Two electrons and a fixed charge of −1 in a cavity of radius 15, lowest ¹Pᵉ state: a lower bound from the local energy, built term by term

Electrons 1 and 2 move around a fixed centre of charge −1. Their distances from it are a and b, and from each other u, and ∇ acts on the coordinates of both. A hard wall confines them to a ≤ 15 and b ≤ 15. E is the lowest level with orbital angular momentum 1 and even parity whose spatial wave function is symmetric in 1 and 2. In atomic units
  H = −∇²/2 + V, with V = 1/a + 1/b + 1/u.
A large variational calculation gives E ≈ 0.505899 (computed). The task is to prove a lower bound without a basis set.

Use Hylleraas's coordinates s = a + b, t = a − b and u. Let p = ab, and let c = (a² + b² − u²)/(2ab) be the cosine of the angle at the centre. So V = 1/u + s/p, and the configurations are |t| ≤ u ≤ s, with a ≤ 15 and b ≤ 15. The Cartesian coordinates x₁, y₁, x₂, y₂ are measured from the centre. The lowest state with angular momentum 0 about the z axis is unique and has no nodes beyond those that its symmetry forces, so it is χ times a function of s, t and u that is even in t, where χ = (x₁y₂ − y₁x₂)st. As ∇²χ = 0, ∇²(χf) = χΔf, where Δf = ∇²f + 2∇χ·∇f/χ. Then
  |∇s|² = 2, |∇t|² = 2, |∇u|² = 2, ∇s·∇t = 0, ∇s·∇u = s(1 − c)/u, ∇t·∇u = t(1 + c)/u, Δs = 4/s + 4s/p, Δt = 4/t − 4t/p, Δu = 12/u.

The local energy of φ = χ exp(−S) is
  W = Hφ/φ = V + ΔS/2 − |∇S|²/2.
For any state ψ of this form, integration by parts gives ⟨ψ|H − W|ψ⟩ = ∫|∇ψ − ψ∇φ/φ|²/2 ≥ 0, so E ≥ inf W (Barta's inequality). Here S must be finite inside the region. It may have cusps, but no kink across a surface, which would add a delta function to W. W is concave in the coefficients of S, so optimizing them is a convex problem with one constraint for each configuration, and only a few constraints are active. Adding a multiple of f to S changes W at the rate Δf/2 − ∇S·∇f. It can raise the best bound by at most its coefficient times the sum of these rates, weighted by the active constraints' Lagrange multipliers. Limits are for ε → 0⁺. Where W diverges, the constraint is that its leading coefficient is not negative, and the rates are those of that coefficient. The rates use the printed coefficients. Multipliers and optimized values are only computed. The multipliers add up to 1, apart from those where W diverges, and negligible ones are left out. “Proved” means that W ≥ the bound, with its denominators cleared, was verified rigorously for all configurations by Bernstein subdivision. Proved bounds are rounded down, and the gaps and their percentages come from the bounds and E as printed.

Start with S = αs + βu + γ(ln(225 − a²) + ln(225 − b²)), for which
  ∂S/∂s = α − γa/(225 − a²) − γb/(225 − b²),
  ∂S/∂t = −γa/(225 − a²) + γb/(225 − b²),
  ∂S/∂u = β,
  ΔS = 4α/s + 12β/u + 4αs/p − 10γ/(225 − a²) − 4γa/(s(225 − a²)) − 4γa/(t(225 − a²)) − 4γa²/(225 − a²)² − 10γ/(225 − b²) − 4γb/(s(225 − b²)) + 4γb/(t(225 − b²)) − 4γb²/(225 − b²)².
With γ = −1, β = −0.07 and α = 0.1, E ≥ 0.405 is proved, which leaves a gap of 0.10 to the computed E.
At the optimum, the active constraints are:
  (1) s = 20.4, t = 0, u = 16.8 (111° apart as seen from the centre): multiplier 1
  (2) s = 15, t = 15 − ε, u = 15 (electron 2 at the centre, electron 1 at the wall, in line on opposite sides of the centre): ε²W → −2γ² − 2γ, multiplier 0.046

Each new term comes from a scan of simple ones, with constants sized from the variational wave function. Every candidate in turn is added, with all the coefficients roughly optimized, and one is picked by how much of the gap it closes, with a penalty for a long Δf. The other candidates shown are sampled afterwards, favouring those that gain, but leaving out any that beat it or nearly tie. Pairs of the candidates shown are tried too, though some may be skipped. A pair is kept only if it looks clearly better than those tried that include the term picked and have no tiny coefficient. The search also tries dropping a term that it added earlier, or changing any constant in it. These tries are reported only when they are adopted.

Round 1. About 100 candidates are tried for a term δf, including these:
  f = a² + b², Δf = 28.
  f = u³, Δf = 48u.
  f = t⁴/(50 + s)³, Δf = 40t²/(50 + s)³ − 16t⁴/(p(50 + s)³) − 12t⁴/(s(50 + s)⁴) − 12st⁴/(p(50 + s)⁴) + 24t⁴/(50 + s)⁵.
  f = t⁴/(20 + s)³, Δf = 40t²/(20 + s)³ − 16t⁴/(p(20 + s)³) − 12t⁴/(s(20 + s)⁴) − 12st⁴/(p(20 + s)⁴) + 24t⁴/(20 + s)⁵.
With all the coefficients optimized again:
  f | rates at (1), (2) | weighted sum | best δ | bound
  a² + b² | 5.4, 0 | 5.4 | 0.022 | 0.494
  u³ | 150, 0 | 150 | 0.000040 | 0.410
  t⁴/(50 + s)³ | 0, 0 | 0 | no gain (meaning under about 1% of what is left to gain)
  t⁴/(20 + s)³ | 0, 0 | 0 | no gain
Keep a² + b², so that S = αs + βu + γ(ln(225 − a²) + ln(225 − b²)) + δ(a² + b²).
With δ = 0.0225, γ = −1, β = −0.085 and α = −0.315, E ≥ 0.4941 is proved, which leaves a gap of 0.012.
At the optimum, the active constraints are:
  (1) s = 18.2, t = 7.3, u = 18.2 (in line on opposite sides of the centre): multiplier 0.56
  (2) s = 21.8, t = 0.1, u = 12.8 (72° apart as seen from the centre): multiplier 0.44
  (3) s = 15, t = 15 − ε, u = 15 (electron 2 at the centre, electron 1 at the wall, in line on opposite sides of the centre): ε²W → −2γ² − 2γ, multiplier 0.027

Round 2. About 90 candidates are tried for a term ηf, including these:
  f = su², Δf = 4s(8 − c) + 4u²/s + 4su²/p.
  f = u/(20 + s), Δf = 12/(u(20 + s)) − 2s(1 − c)/(u(20 + s)²) − 4u/(s(20 + s)²) − 4su/(p(20 + s)²) + 4u/(20 + s)³.
  f = u³/s², Δf = 12u(3 + c)/s² + 4u³/s⁴ − 8u³/(s²p).
  f = ln(100 + s²), Δf = 12/(100 + s²) + 8s²/(p(100 + s²)) − 8s²/(100 + s²)².
  f = ln(10 + s − u), Δf = 4/(s(10 + s − u)) − 12/(u(10 + s − u)) + 4s/(p(10 + s − u)) − 4/(10 + s − u)² + 2s(1 − c)/(u(10 + s − u)²).
  f = t²u, Δf = 4t²(4 + c)/u + 12u − 8t²u/p.
  f = u(s² + t²), Δf = 4(3s² + 3t² + 16u²)/u.
With all the coefficients optimized again:
  f | rates at (1), (2), (3) | weighted sum | best η | bound
  su² | 57, 150, 0 | 98 | 0.000042 | 0.4974
  u/(20 + s) | −0.0066, 0.0057, 0 | −0.0012 | −2.4 | 0.4963
  u³/s² | −0.76, 0.39, 0 | −0.25 | −0.0042 | 0.4950
  ln(100 + s²) | 0.0102, −0.0177, 0 | −0.0021 | −0.90 | 0.4953
  ln(10 + s − u) | 0.030, −0.023, 0 | 0.0067 | 0.17 | 0.4950
  t²u | −140, 77, 0 | −45 | −0.000063 | 0.4963
  u(s² + t²) | 22, 130, 0 | 70 | 0.000052 | 0.4969
Keep su², so that S = αs + βu + γ(ln(225 − a²) + ln(225 − b²)) + δ(a² + b²) + ηsu².
With η = 0.00004, δ = 0.022, γ = −1, β = −0.101 and α = −0.317, E ≥ 0.4971 is proved, which leaves a gap of 0.0088.
At the optimum, the active constraints are:
  (1) s = 21.5, t = 0, u = 13.2 (76° apart as seen from the centre): multiplier 0.47
  (2) s = 19.7, t = 6.6, u = 19.7 (in line on opposite sides of the centre): multiplier 0.43
  (3) s = 9.6, t = 0, u = 9.6 (in line on opposite sides of the centre): multiplier 0.1
  (4) s = 15, t = 15 − ε, u = 15 (electron 2 at the centre, electron 1 at the wall, in line on opposite sides of the centre): ε²W → −2γ² − 2γ, multiplier 0.022

Round 3. About 90 candidates are tried for a term ζf, including these:
  f = t²/(5 + u)², Δf = 12/(5 + u)² − 8t²/(p(5 + u)²) − 8t²(4 + c)/(u(5 + u)³) + 12t²/(5 + u)⁴.
  f = t²/(s + u), Δf = 4(3s³u − 5s²t² − 9st²u + t⁴)/(su(s + u)(s² − t²)).
  f = s²t², Δf = 12s² + 12t².
  f = t²u/(50 + s)², Δf = 4t²(4 + c)/(u(50 + s)²) + 12u/(50 + s)² − 8t²u/(p(50 + s)²) + 4st²(c − 1)/(u(50 + s)³) − 8t²u/(s(50 + s)³) − 8st²u/(p(50 + s)³) + 12t²u/(50 + s)⁴.
  f = u²/(5 + s)³, Δf = 28/(5 + s)³ − 12s(1 − c)/(5 + s)⁴ − 12u²/(s(5 + s)⁴) − 12su²/(p(5 + s)⁴) + 24u²/(5 + s)⁵.
  f = ln(100 + s² + t²), Δf = 16(350 + 3s² + 3t²)/(100 + s² + t²)².
With all the coefficients optimized again:
  f | rates at (1), (2), (3), (4) | weighted sum | best ζ | bound
  t²/(5 + u)² | 0.018, −0.0061, 0.028, 0 | 0.0086 | 0.30 | 0.4991
  t²/(s + u) | 0.17, −0.12, 0.31, 0 | 0.059 | 0.040 | 0.4986
  s²t² | 2800, −2300, 550, 0 | 380 | 0.00000086 | 0.4975
  t²u/(50 + s)² | 0.0155, −0.0257, 0.0162, 0 | −0.0021 | −0.049 | 0.4975
  u²/(5 + s)³ | 0.00048, −0.00059, −0.0027, 0 | −0.00030 | −4.1 | 0.4982
  ln(100 + s² + t²) | −0.00367, −0.0233, 0.165, 0 | 0.0048 | 0.20 | 0.4979
Keep t²/(5 + u)², so that S = αs + βu + γ(ln(225 − a²) + ln(225 − b²)) + δ(a² + b²) + ηsu² + ζt²/(5 + u)².
With ζ = 0.3, η = 0.000063, δ = 0.0213, γ = −1, β = −0.122 and α = −0.305, E ≥ 0.499 is proved, which leaves a gap of 0.0069.
At the optimum, the active constraints are:
  (1) s = 19.5, t = 5.4, u = 13.7 (84° apart as seen from the centre): multiplier 0.75
  (2) s = 20.7, t = 5.8, u = 20.7 (in line on opposite sides of the centre): multiplier 0.13
  (3) s = 22.9, t = 0.6, u = 22.9 (in line on opposite sides of the centre): multiplier 0.06
  (4) s = 9.5, t = 0, u = 9.5 (in line on opposite sides of the centre): multiplier 0.06
  (5) s = 15, t = 15 − ε, u = 15 (electron 2 at the centre, electron 1 at the wall, in line on opposite sides of the centre): ε²W → −2γ² − 2γ, multiplier 0.022

Round 4. About 80 candidates are tried for a term κf, including these:
  f = (s² + t²)², Δf = 128(s² + t²).
  f = t²/(s + u).
  f = t²u/(5 + s)³, Δf = 4t²(4 + c)/(u(5 + s)³) + 12u/(5 + s)³ − 8t²u/(p(5 + s)³) + 6st²(c − 1)/(u(5 + s)⁴) − 12t²u/(s(5 + s)⁴) − 12st²u/(p(5 + s)⁴) + 24t²u/(5 + s)⁵.
  f = u(s² + t²).
  f = ln(50 + t²), Δf = 12/(50 + t²) − 8t²/(p(50 + t²)) − 8t²/(50 + t²)².
One more from the sample is left out, because its weighted sum of rates is unreliable.
With all the coefficients optimized again:
  f | rates at (1), (2), (3), (4), (5) | weighted sum | best κ | bound
  (s² + t²)² | 3900, −9000, −5500, 6900, 0 | 1800 | 0.0000016 | 0.5008
  t²/(s + u) | −0.0173, −0.0659, 0.129, 0.316, 0 | 0.0052 | no gain
  t²u/(5 + s)³ | 0.00022, −0.0037, 0.0062, 0.019, 0 | 0.0012 | 0.17 | 0.4992
  u(s² + t²) | 94, −440, −410, 450, 0 | 16 | 0.000068 | 0.4994
  ln(50 + t²) | −0.026, −0.062, 0.12, 0.12, 0 | −0.013 | −0.022 | 0.4993
Keep (s² + t²)², so that S = αs + βu + γ(ln(225 − a²) + ln(225 − b²)) + δ(a² + b²) + ηsu² + ζt²/(5 + u)² + κ(s² + t²)².
With κ = 0.0000016, ζ = 0.6, η = 0.000044, δ = 0.017, γ = −1, β = −0.108 and α = −0.262, E ≥ 0.5006 is proved, which leaves a gap of 0.0053.
At the optimum, the active constraints are:
  (1) s = 19.9, t = 5.9, u = 13.6 (80° apart as seen from the centre): multiplier 0.66
  (2) s = 13.2, t = 0, u = 13.2 (in line on opposite sides of the centre): multiplier 0.19
  (3) s = 23, t = 0, u = 23 (in line on opposite sides of the centre): multiplier 0.15
  (4) s = 15, t = 15 − ε, u = 15 (electron 2 at the centre, electron 1 at the wall, in line on opposite sides of the centre): ε²W → −2γ² − 2γ, multiplier 0.019

Round 5. About 80 candidates are tried for a term νf, including these:
  f = t², Δf = 12 − 8t²/p.
  f = t²/u, Δf = −4t²(3 + c)/u³ + 12/u − 8t²/(up).
  f = t²/(s + u).
  f = t²/(5 + s)², Δf = 12/(5 + s)² − 8t²/(p(5 + s)²) − 8t²/(s(5 + s)³) − 8st²/(p(5 + s)³) + 12t²/(5 + s)⁴.
  f = ln(1000 + u²), Δf = 28/(1000 + u²) − 8u²/(1000 + u²)².
With all the coefficients optimized again:
  f | rates at (1), (2), (3), (4) | weighted sum | best ν | bound
  t² | −2.5, 6, 6, 0 | 0.39 | 0.0011 | 0.5011
  t²/u | −0.183, 0.455, 0.261, 0 | 0.0048 | 0.056 | 0.5011
  t²/(s + u) | −0.068, 0.23, 0.13, 0 | 0.018 | 0.13 | 0.5023
  t²/(5 + s)² | −0.0028, 0.018, 0.0077, 0 | 0.0027 | 1.3 | 0.5032
  ln(1000 + u²) | 0.00061, 0.013, −0.017, 0 | 0.00032 | 0.99 | 0.5011
Keep t²/(5 + s)², so that S = αs + βu + γ(ln(225 − a²) + ln(225 − b²)) + δ(a² + b²) + ηsu² + ζt²/(5 + u)² + κ(s² + t²)² + νt²/(5 + s)².
With ν = 1.3, κ = 0.0000033, ζ = 0.5, η = 0.00004, δ = 0.0107, γ = −1, β = −0.108 and α = −0.187, E ≥ 0.5031 is proved, which leaves a gap of 0.0028.

In all, S = −0.187s − 0.108u − (ln(225 − a²) + ln(225 − b²)) + 0.0107(a² + b²) + 0.00004su² + 0.5t²/(5 + u)² + 0.0000033(s² + t²)² + 1.3t²/(5 + s)²
gives E ≥ 0.5031. The gap is 2.8% of the first one. Optimized, all the terms give 0.5032, and leaving out one that was added earlier would give:
  without a² + b²: 0.4979
  without su²: 0.4996
  without t²/(5 + u)²: 0.5015
  without (s² + t²)²: 0.4993